The anatomy of a DQG certificate for H₂SiAsH with Si–As at 2.6 Å, (4e, 4o)

The model geometry is planar Cs, with these bond lengths in Å: Si–As 2.17; Si–H1 1.49; Si–H2 1.49; As–H3 1.53. Angles: H1–Si–As 122°, H2–Si–As 127°, H3–As–Si 89°. Dihedral: H1–Si–As–H3 180°. From there Si–As is set to 2.6 Å, the pieces moving rigidly. H is the Coulomb Hamiltonian of 4 electrons in the 4 natural orbitals of a ¹A′ CASSCF/cc-pVDZ solution, with 23 inner orbitals (18 a′, 5 a″) kept full. This finite model is defined by its integrals in double precision, and its lower bounds say nothing about the continuum.

Orbitals (Cs labels; main atomic weights):
1 (a′): σ(Si–As); As 4p 49%, Si 3p 30%
2 (a″): π(Si–As); As 4p 61%, Si 3p 38%
3 (a″): π*(Si–As); Si 3p 60%, As 4p 39%
4 (a′): σ*(Si–As); As 4p 49%, Si 3s 22%

The determinant Φ with occupations |2200⟩ lies at −2524.7630 hartree. E is H's lowest singlet eigenvalue, in millihartree (mEh) from there, and −E will be called the correlation energy. Which spin and symmetry blocks of the D, Q and G conditions carry the lower bound, and which squares hold its slack?

Energy bounds are rounded outwards (lower ones down, upper ones up). The gaps and percentages that follow come from the printed numbers, except the channels' shares in Φ and Ψ, which are rounded to add up to 100%.

⟨H⟩ is linear in the one- and two-electron density matrices (the moments), so its minimum under conditions that every state obeys is a lower bound, here certified in interval arithmetic. The minimizing moments are called the optimum. With annihilators a, occupations n = a†a and their total N, ⟨B†B⟩ ≥ 0 for any linear combination B of monomials aa (D), a†a† (Q) or a†a (G). For aaa (T1) or a†aa (T2), the three-electron terms cancel in ⟨B†B + BB†⟩ ≥ 0. T2′ is ⟨B†B + CC†⟩ ≥ 0, where C is of type a†aa and B adds single annihilators to it. The moments are spin-invariant, and obey the sum rules ⟨X(N − 4)⟩ = ⟨XS_z⟩ = 0 for X = 1 or a†a. So the 4 electrons form 3 singlet and 3 triplet pairs, as do the 4 holes. The singlet operators are P(p,q) = (a_p↑a_q↓ + a_q↑a_p↓)/√2, P(p,p) = a_p↑a_p↓ and C(p,q) = (a†_p↑a_q↑ + a†_p↓a_q↓)/√2, and the triplets are represented by R(p,q) = a_p↑a_q↑ and M(p,q) = a†_p↑a_q↓. Each condition thus splits into a singlet and a triplet channel, which are matrices with a row for each operator.

Full CI (12 ¹A′ functions) gives a state Ψ with the leading weights |2200⟩ 0.867, |2020⟩ 0.079, |1111⟩ 0.032, |0202⟩ 0.014, |0022⟩ 0.0045, |0220⟩ 0.0013 and occupations 1.928, 1.796, 0.204, 0.072. Ψ proves E ≤ −63.259 and is numerically exact, so a lower bound's gap to that is its own slack. DQG gives E ≥ −66.14 in 0.04 s, a gap of 2.881 mEh, or 4.6% of the correlation energy.

The multipliers found write H − L = Σ w B†B, with L the bound and w ≥ 0 in mEh, up to the sum rules and the spin average. So in Φ the squares add up to −L = 66.14 mEh. These are the largest, with the leading terms of each normalized B (all such details are uncertified).
block | terms of B that annihilate Φ | its other terms | w | ⟨B†B⟩ in Φ | product
G singlet A′ | 0.81 C(1,4) + 0.48 C(2,3) + … | 0.28 C(3,2) + 0.18 C(4,1) + 0.04 C(2,2) + … | 437 | 0.11 | 48.1
G triplet A′ | 0.64 M(1,4) + 0.57 M(2,3) + 0.28 M(3,3) + … | −0.22 M(3,2) − 0.13 M(4,1) | 102 | 0.064 | 6.53
D singlet A′ | 0.82 P(4,4) + 0.50 P(3,3) − 0.18 P(2,3) + … | 0.19 P(2,2) + 0.13 P(1,1) | 72.7 | 0.052 | 3.78
Q singlet A′ | 0.94 P†(1,1) + 0.27 P†(2,2) + … | 0.14 P†(4,4) + 0.12 P†(3,3) | 97.0 | 0.036 | 3.49
That is 94% of the sum.

In Ψ they add up to the gap, and the bound would be exact if every B annihilated Ψ. These are the largest there.
block | terms of B that annihilate Φ | its other terms | w | ⟨B†B⟩ in Ψ | product
G singlet A′ | 0.81 C(1,4) + 0.48 C(2,3) + … | 0.28 C(3,2) + 0.18 C(4,1) + 0.04 C(2,2) + … | 437 | 0.0019 | 0.830
G singlet A′ | 0.76 C(2,3) − 0.51 C(1,4) − 0.21 C(4,4) + … | −0.17 C(1,1) + 0.17 C(2,2) + 0.14 C(3,2) + 0.05 C(4,1) | 76.9 | 0.0072 | 0.554
G singlet A″ | 0.67 C(1,3) + 0.55 C(2,4) − 0.31 C(1,2) + … | 0.04 C(4,2) + 0.04 C(3,1) | 144 | 0.0037 | 0.533
G singlet A″ | 0.76 C(1,2) + 0.51 C(4,3) − 0.26 C(3,4) + … | 0.01 C(3,1) + … | 83.6 | 0.0020 | 0.167
That is 72% of the sum.

Each channel's share of those two sums, over all its squares before rounding, and the bound without it:
channel | rows | in Φ | in Ψ | E ≥ without it | factor on the gap
D singlet | 10 | 7% | 4% | −66.87 | ×1.25
D triplet | 6 | < 1% | 4% | −66.14 | ×1.00
Q singlet | 10 | 7% | 4% | −67.07 | ×1.32
Q triplet | 6 | < 1% | 4% | −66.14 | ×1.00
G singlet | 16 | 76% | 81% | −201.7 | ×48.1
G triplet | 16 | 10% | 3% | −68.04 | ×1.66

Without the G singlet, the optimum violates G, for example on orbitals 1 [σ(Si–As)], 2 [π(Si–As)], 3 [π*(Si–As)] and 4 [σ*(Si–As)]. Take B₁ = a†₃↑a₂↑, B₂ = a†₁↑a₄↑ and B₃ = a†₁↓a₄↓.
rounded mean of | Ψ | optimum
B₁†B₁ = n₂↑(1−n₃↑) = n₂↑ − n₂↑n₃↑ | 0.892 | 0.828
B₂†B₂ = (1−n₁↑)n₄↑ = n₄↑ − n₁↑n₄↑ | 0.030 | 0.171
B₃†B₃ = (1−n₁↓)n₄↓ = n₄↓ − n₁↓n₄↓ | 0.030 | 0.171
B₁†B₂ = a†₂↑a₃↑a†₁↑a₄↑ = −a†₁↑a†₂↑a₄↑a₃↑ | −0.034 | −0.376
B₁†B₃ = a†₂↑a₃↑a†₁↓a₄↓ = −a†₁↓a†₂↑a₄↓a₃↑ | −0.101 | −0.376
B₂†B₃ = a†₄↑a₁↑a†₁↓a₄↓ = −a†₁↓a†₄↑a₄↓a₁↑ | 0.007 | 0.001
For B = B₁ + B₂ + B₃, the last column gives ⟨B†B⟩ = 0.828 + 0.171 + 0.171 − 2×0.376 − 2×0.376 + 2×0.001 = −0.332, against 0.696 in Ψ.

Without the G triplet, the optimum violates G, for example on orbitals 1 [σ(Si–As)] and 2 [π(Si–As)]. Take B₁ = a†₁↑a₁↓ and B₂ = a†₂↑a₂↓.
rounded mean of | Ψ | optimum
B₁†B₁ = (1−n₁↑)n₁↓ = n₁↓ − n₁↑n₁↓ | 0.016 | 0.013
B₂†B₂ = (1−n₂↑)n₂↓ = n₂↓ − n₂↑n₂↓ | 0.016 | 0.009
B₁†B₂ = a†₁↓a₁↑a†₂↑a₂↓ = a†₁↓a†₂↑a₂↓a₁↑ | −0.014 | −0.015
In the last column the cross term's size exceeds the Cauchy–Schwarz limit √(0.013×0.009) = 0.011. For B = B₁ + B₂, ⟨B†B⟩ = 0.013 + 0.009 − 2×0.015 = −0.008, against 0.004 in Ψ.

Without the Q singlet, the optimum violates Q, for example on orbitals 1 [σ(Si–As)] and 4 [σ*(Si–As)]. Take B₁ = a†₄↑a†₄↓ and B₂ = a†₁↑a†₁↓.
rounded mean of | Ψ | optimum
B₁†B₁ = (1−n₄↑)(1−n₄↓) = 1 − n₄↑ − n₄↓ + n₄↑n₄↓ | 0.948 | 0.941
B₂†B₂ = (1−n₁↑)(1−n₁↓) = 1 − n₁↑ − n₁↓ + n₁↑n₁↓ | 0.020 | 0.014
B₁†B₂ = a₄↓a₄↑a†₁↑a†₁↓ = a†₁↑a†₁↓a₄↓a₄↑ | −0.128 | −0.142
In the last column the cross term's size exceeds the Cauchy–Schwarz limit √(0.941×0.014) = 0.115. For B = B₁ + 5B₂, ⟨B†B⟩ = 0.941 + 25×0.014 − 10×0.142 = −0.129, against 0.168 in Ψ.

Without the D singlet, the optimum violates D, for example on orbitals 2 [π(Si–As)], 3 [π*(Si–As)] and 4 [σ*(Si–As)]. Take B₁ = a₂↓a₂↑, B₂ = a₃↓a₃↑ and B₃ = a₄↓a₄↑.
rounded mean of | Ψ | optimum
B₁†B₁ = n₂↑n₂↓ | 0.882 | 0.889
B₂†B₂ = n₃↑n₃↓ | 0.086 | 0.088
B₃†B₃ = n₄↑n₄↓ | 0.020 | 0.018
B₁†B₂ = a†₂↑a†₂↓a₃↓a₃↑ | −0.270 | −0.278
B₁†B₃ = a†₂↑a†₂↓a₄↓a₄↑ | −0.035 | −0.061
B₂†B₃ = a†₃↑a†₃↓a₄↓a₄↑ | 0.014 | −0.002
For B = B₁ + 3B₂ + 2B₃, the last column gives ⟨B†B⟩ = 0.889 + 9×0.088 + 4×0.018 − 6×0.278 − 4×0.061 − 12×0.002 = −0.183, against 0.144 in Ψ.

Dropping a single symmetry block of G gives these lower bounds, and factors on the gap.
symmetry | rows | singlet | triplet
A′ | 8 | −201.7 (×48.1) | −68.03 (×1.66)
A″ | 8 | −69.82 (×2.28) | −66.14 (×1.00)

Adding three-index channels to DQG, one at a time:
added | rows | E ≥ | gap closed | seconds
T1 doublet | 20 | −64.093 | 71% | 0.04
T1 quartet | 4 | −66.14 | 0% | 0.05
T2′ doublet | 68 | −63.521 | 91% | 0.08
T2′ quartet | 24 | −64.093 | 71% | 0.04
all four | 116 | −63.518 | 91% | 0.1